Certifying the spin gap of [6]radialene in the Pariser–Parr–Pople model

The molecule is C₁₂H₁₂, with the SMILES C=C1C(=C)C(=C)C(=C)C(=C)C1=C. Its 12 carbons, numbered in that order, have one π orbital each, and the 12 bonds are 1–2–3–4, 5–6, 7–8, 9–10, 11–12, 2–11, 3–5, 5–7, 7–9 and 9–11. The Hamiltonian is H = −Σ tᵢⱼhᵢⱼ + U Σ nᵢ↑nᵢ↓ + Σ Vᵢⱼ(nᵢ − 1)(nⱼ − 1), where hᵢⱼ = Σσ (c†ᵢσ cⱼσ + h.c.) hops along a bond. The hopping tᵢⱼ is 2.2 eV on 2–3, 2–11, 3–5, 5–7, 7–9 and 9–11, and 2.6 eV on the other bonds, with U = 8 eV. The geometry is idealized as flat, with bonds of 1.4 Å, regular rings and radial bonds from the rings. The last sum has each pair of atoms once. At r Å apart, Vᵢⱼ is the screened form U/(2√(1 + 0.6117r²)) rounded to 0.01 eV, which at the shortest distances gives 2.70 eV at 1.40 Å, 1.87 eV at 2.42 Å and 1.66 eV at 2.80 Å.

For 12 π electrons in this finite lattice model, E(S) is the lowest energy with total spin S. Which spin lies lowest, and by how much?

Bounds are rounded outwards (lower ones down, upper ones up). Gaps and percentages come from the rounded numbers.

The Hückel levels are ±5.606, ±3.923 (twice), ±1.723 (twice) and ±1.206 eV, so 12 free electrons close a shell below a gap of 2.412 eV. Atom by atom, the frontier orbitals are (0.37, 0.17, −0.17, −0.37, 0.17, 0.37, −0.17, −0.37, 0.17, 0.37, −0.17, −0.37) at −1.206 eV and (0.37, −0.17, −0.17, 0.37, −0.17, 0.37, −0.17, 0.37, −0.17, 0.37, −0.17, 0.37) at 1.206 eV. Atoms 1, 3, 6, 7, 10 and 11 form one sublattice, against six in the other, so Ovchinnikov's rule suggests S = 0. The table has the first four of the seven possible spins.

S | multiplets | free electrons | E(S) ≤ (Lanczos vector)
0 | 226,512 | −36.21 | −23.183
1 | 382,239 | −33.80 | −21.401
2 | 196,625 | −30.35 | −19.392
3 | 44,044 | −26.90 | −17.121

The trial states suggest Δ = E(1) − E(0) ≈ 1.782 eV, but a positive lower bound on Δ needs a lower bound on E(1) above −23.183 eV. We minimize ⟨H⟩ over moments for which ⟨A†B⟩ is a positive semidefinite matrix, and verify the dual solution in interval arithmetic. The sector enters as ⟨A†Z⟩ = 0 for Z = Σnᵢ − 12 and the total Sᶻ − S and S⁺, which annihilate a multiplet's top state. Moments are averaged over particle–hole conjugation and the 12 permutations of the atoms that preserve H. Rung 0 draws A and B from 1, cᵢσ, nᵢ, nᵢ↑nᵢ↓, cᵢ↑cᵢ↓ and the spins Sᵢ, and each later rung adds a family, all together with adjoints, spin-rotated images and i ↔ j.

rung | added | moments | seconds | E(0) ≥ | E(1) ≥ | Δ ≥ | Δ ≤
0 | – | 48 and 78 | 0.2 | −36.209 | −33.797 | −10.614 | 14.808
1 | nᵢ↓cᵢ↑ on the 12 atoms | 60 and 102 | 0.3 | −25.376 | −24.370 | −1.187 | 3.975
2 | c†c and cc on all 66 pairs (the D, Q and G conditions) | 350 and 838 | 13 | −23.492 | −21.936 | 1.247 | 2.091
3 | Sᶻᵢcⱼ↑ + S⁻ᵢcⱼ↓ on the 12 bonds | 376 and 887 | 13 | −23.422 | −21.846 | 1.337 | 2.021
4 | nᵢcⱼ↑ on the 12 bonds | 419 and 973 | 14 | −23.384 | −21.800 | 1.383 | 1.983
5 | c†ⱼ↓cᵢ↑cᵢ↓ on the 12 bonds | 479 and 1093 | 17 | −23.352 | −21.776 | 1.407 | 1.951
6 | Sᶻᵢcₖ↑ + S⁻ᵢcₖ↓ on the 18 pairs i, k two bonds apart | 597 and 1342 | 23 | −23.324 | −21.731 | 1.452 | 1.923
7 | the spin-½ parts of c†cc, one factor per atom, on the 18 connected triples | 1097 and 2400 | 111 | −23.255 | −21.646 | 1.537 | 1.854

Rung 2 is the first to prove Δ > 0, and the last bracket is 18% as wide as the expected gap. For the other spins, rung 2 without the condition on S⁺ gives E(S) ≥ −19.909 eV for all S ≥ 2. So the ground state is a singlet, as the sublattice count suggested, and these bounds put every other spin at least 1.537 eV higher. The differences of each rung's two lower bounds, 1.006, 1.556, 1.576, 1.584, 1.576, 1.593 and 1.609 eV from rung 1 on, are only estimates. At rung 6, a rotation-invariant mixture with only ⟨S²⟩ ≥ 2 has 597 moments and gives E(1) ≥ −22.995 eV, a loss of 1.264 eV. Keeping Sᶻ = 1 but dropping the condition on S⁺ gives −21.735 eV, a loss of 0.004 eV.

Some uncertified moments at rung 7, beside the symmetry-averaged trial states', are:

moment | S = 0, optimum | S = 0, trial | S = 1, optimum | S = 1, trial
⟨Sᶻ₁⟩ | 0.000 | 0.000 | 0.145 | 0.146
⟨Sᶻ₂⟩ | 0.000 | 0.000 | 0.021 | 0.021
⟨h₁₂⟩ | 1.586 | 1.604 | 1.308 | 1.326
⟨h₂₃⟩ | 0.630 | 0.612 | 0.768 | 0.749
electrons per orbital at −1.723 | 1.855 | 1.859 | 1.690 | 1.677
electrons per orbital at −1.206 | 1.805 | 1.825 | 1.314 | 1.370
electrons per orbital at 1.206 | 0.195 | 0.175 | 0.686 | 0.630
electrons per orbital at 1.723 | 0.145 | 0.141 | 0.309 | 0.323